Two protons and seven neutrons in the 0g9/2 shell with a Gaussian force: bounds on the lowest T = 5/2 level

Two protons and seven neutrons occupy one j = 9/2 orbit, a finite basis of 20 states, as in the simplest model of ⁸⁹Mo on a ⁸⁰Zr core. In MeV,
H = −2 n₀ − 1.25 n₁ − 0.97 n₂ − 0.9 n₃ − 0.49 n₄ − 0.71 n₅ − 0.3 n₆ − 0.8 n₇ − 0.23 n₈ − 2.03 n₉,
where n_J counts the pairs of angular momentum J = 0, …, 9 (isospin 1 for even J, 0 for odd). The pair energies come, scaled and rounded, from an attraction ∝ exp(−r²/μ²) that acts only in even partial waves, with μ = 1 in units of the oscillator length. Bound E, the lowest of the 321 levels with isospin T = 5/2 and any total spin I.

Bounds are rounded outwards (lower ones down, upper ones up), and the certificate's collected terms down. Gaps and percentages come from the printed numbers.

⟨H⟩ depends only on the mean n_J ≥ 0, so minimizing it under any conditions that every state obeys bounds E from below. There are 9·8/2 = 36 pairs, so E ≥ 36·(−2.03) = −73.08. Written as a sum over pairs, T² fixes Y = n₀ + n₂ + n₄ + n₆ + n₈ at T(T + 1)/2 + 3·9·7/8 = 28. These sum rules give −72.24, at n₀ = 28 and n₉ = 8.

The square of the rank-k multipole operator (k = 1, …, 9) can't be negative. Recoupled into pairs, it is G_k = 9 + 2 Σ R_k(J) n_J ≥ 0, with R_k(J) = −10(−1)^J{9/2 9/2 J; 9/2 9/2 k} (a 6j symbol). The isovector one (k ≥ 1) is G′_k = 27 + 2 (Σ_(J even) − 3 Σ_(J odd)) R_k(J) n_J ≥ 0. The SO(5) quasi-spin Casimir gives n₀ = [(9 − v)(17 − v)/4 + t(t + 1) − 35/4]/10 at seniority v and reduced isospin t. State counting allows (v, t) = (1, 1/2), (3, 3/2), (3, 1/2), (5, 5/2), (5, 3/2) and (5, 1/2), with n₀ = 12/5, 8/5, 13/10, 6/5, 7/10 and 2/5, so 2/5 ≤ n₀ ≤ 12/5.

Of these 20 inequalities the minimum violates eleven. Each step imposes the violated one that raises the bound most. Only the closest runners-up are named, and bounds come from the unrounded minima.
1. G₉ = 9 − (92378 n₀ − 75582 n₁ + 50388 n₂ − 27132 n₃ + 11628 n₄ − 3876 n₅ + 969 n₆ − 171 n₇ + 19 n₈ − n₉)/46189 is −47.0 there. Imposing G₉ ≥ 0 gives E ≥ −36.88, at n₀ ≈ 10.87, n₁ = 8 and n₆ ≈ 17.13. In its place, n₀ ≤ 12/5 would give −45.88, G′₉ (which was −29) would give −47.33 and G₃ (which was −42) would give −49.50.
2. Imposing n₀ ≤ 12/5 gives E ≥ −33.55, at n₀ = 12/5, n₁ = 8, n₂ = 517/40 and n₄ = 507/40. In its place, G′₉ (which was −34) would give −33.59, G₅ (which was −23) would give −34.50 and G₁ (which was −33) would give −34.52.
3. G₁ = 9 − (198 n₀ + 190 n₁ + 174 n₂ + 150 n₃ + 118 n₄ + 78 n₅ + 30 n₆ − 26 n₇ − 90 n₈ − 162 n₉)/99 is −49.0 there. Imposing G₁ ≥ 0 gives E ≥ −31.56, at n₀ = 12/5, n₁ ≈ 0.322, n₄ ≈ 18.76, n₈ ≈ 6.84 and n₉ ≈ 7.68. In its place, G′₉ (which was −34) would give −32.73.
4. G′₁ = 27 − (198 n₀ − 570 n₁ + 174 n₂ − 450 n₃ + 118 n₄ − 234 n₅ + 30 n₆ + 78 n₇ − 90 n₈ + 486 n₉)/99 is −29.8 there. Imposing G′₁ ≥ 0 gives E ≥ −31.30, at n₀ = 12/5, n₁ ≈ 2.42, n₂ ≈ 5.60, n₄ ≈ 8.11, n₈ ≈ 11.89 and n₉ ≈ 5.58. In its place, G₇ (which was −5.7) would give −31.43.
5. G₃ = 9 − (6006 n₀ + 4550 n₁ + 2093 n₂ − 555 n₃ − 2429 n₄ − 2709 n₅ − 1120 n₆ + 1568 n₇ + 2940 n₈ − 1764 n₉)/3003 is −5.2 there. Imposing G₃ ≥ 0 gives E ≥ −30.24, at n₀ = 12/5, n₁ ≈ 2.42, n₂ ≈ 3.00, n₄ ≈ 11.41, n₈ ≈ 11.19 and n₉ ≈ 5.58.
6. G₅ = 9 − (858 n₀ + 338 n₁ − 247 n₂ − 387 n₃ − 17 n₄ + 339 n₅ + 104 n₆ − 376 n₇ + 204 n₈ − 36 n₉)/429 is −0.38 there. Imposing G₅ ≥ 0 gives E ≥ −30.21, at n₀ = 12/5, n₁ ≈ 2.24, n₂ ≈ 3.15, n₃ ≈ 0.200, n₄ ≈ 11.22, n₈ ≈ 11.23 and n₉ ≈ 5.56. In its place, G₄ (which was −0.84) would give −30.23.
7. G₄ = 9 + (2574 n₀ + 1534 n₁ + 39 n₂ − 1041 n₃ − 1051 n₄ − 51 n₅ + 984 n₆ + 664 n₇ − 1116 n₈ + 324 n₉)/1287 is −1.10 there. Imposing G₄ ≥ 0 gives E ≥ −30.20, at n₀ = 12/5, n₁ ≈ 2.24, n₂ ≈ 3.25, n₃ ≈ 0.200, n₄ ≈ 10.73, n₆ ≈ 0.633, n₈ ≈ 10.99 and n₉ ≈ 5.56.
Now all 20 hold, and G₉ is no longer tight. For a certificate, subtract the conditions with rounded multipliers, collect terms, and give all 36 pairs the lowest coefficient:
H ≥ H − 0.4693 (12/5 − n₀) − 0.1587 G₁ − 0.1761 G′₁ − 0.2253 G₃ − 0.07829 G₅ − 0.007986 G₄ − 1.296 (Y − 28)
≥ 26.1744 − 1.5659 n₀ − 1.5659 n₁ − 1.5659 n₂ − 1.5659 n₃ − 1.5658 n₄ − 1.1423 n₅ − 1.5657 n₆ − 0.6581 n₇ − 1.5657 n₈ − 1.5662 n₉
≥ 26.1744 − 36·1.5662 ≥ −30.21. The unrounded certificate, which isn't printed, proves the stronger −30.20.
Leaving out one group at a time, the linear program falls to −33.23 without the odd-rank G_k, to −31.41 without the G′_k, to −30.40 without seniority and to −30.21 without the even-rank G_k.

Trial states in this sector bound E from above. The one of seniority 1, with n_J ≈ 2.40, 0.44, 2.91, 1.02, 5.24, 1.60, 7.56, 2.18, 9.89, 2.76, gives E ≤ −24.68. The best T = 5/2 vector in 356 determinants (40 ms), with n_J ≈ 2.00, 0.62, 3.63, 1.21, 5.41, 1.27, 7.02, 1.51, 9.94, 3.39, gives E ≤ −25.42. The best vector's excess of 4.79 MeV over −30.21 comes from the certificate's terms (multiplier times value in the unrounded state), led by 0.1761·11.3 for G′₁ (42%), 0.9081·1.51 for n₇ (29%), 0.4239·1.27 for n₅ (11%), 0.2253·1.37 for G₃ (6%) and 0.4693·0.399 for (12/5 − n₀) (4%).

For O of the form a†a†a† (T1) or a†a†a (T2), the three-body terms of O†O + OO† ≥ 0 cancel, which leaves 49 matrix conditions on the n_J, of size ≤ 10. Step 7 violates 29, above all T2 at rank 3/2 and isospin 1/2. That one implies 15 n₀ − 3 n₁ − 2 n₂ + 11 n₃ + 5 n₄ + 26 n₅ + 79 n₆ + 18 n₇ − 58 n₈ + 31 n₉ ≥ 0, where step 7 has −336, and this cut alone gives −30.12. With all 49, a minimum (uncertified) has n_J ≈ 2.22, 0.91, 4.09, 1.20, 5.86, 0.91, 5.98, 1.01, 9.84, 3.97.
conditions | E ≥ | gap | time
sum rules | −72.24 | 1301% | <1 ms
linear program | −30.20 | 133% | 3 ms
+ T1 | −28.91 | 97% | 30 ms
+ T2 | −27.08 | 46% | 0.1 s
Gaps to the upper bound are shares of the 3.60 MeV of binding below −21.82, the mean energy of all T = 5/2 states. So −27.08 ≤ E ≤ −25.42 MeV, with the lower bound from the T2 row, whose own certificate isn't printed.

At fixed I, Σ J(J + 1) n_J is fixed too, and each spin gets its own two lower bounds and upper bound. Here are eight of them.
I | levels | linear program | + T1, T2 | E ≤
1/2 | 8 | −29.42 | −26.66 | −23.92
3/2 | 15 | −29.63 | −26.85 | −24.59
5/2 | 22 | −29.61 | −26.81 | −24.85
7/2 | 26 | −29.57 | −26.76 | −25.17
9/2 | 30 | −30.04 | −26.85 | −25.42
11/2 | 31 | −29.46 | −26.61 | −24.54
13/2 | 32 | −29.38 | −26.51 | −24.83
15/2 | 30 | −29.28 | −26.38 | −24.02
The lowest T = 5/2 level lies at or below −25.42. Run on all 19 possible spins, listed or not, the linear program excludes none. Adding T1 and T2 leaves I ≤ 23/2, the least bound among the rest being −25.33 at I = 25/2. The least of all the spins' bounds, at I = 9/2, sharpens the result to E ≥ −26.85 MeV.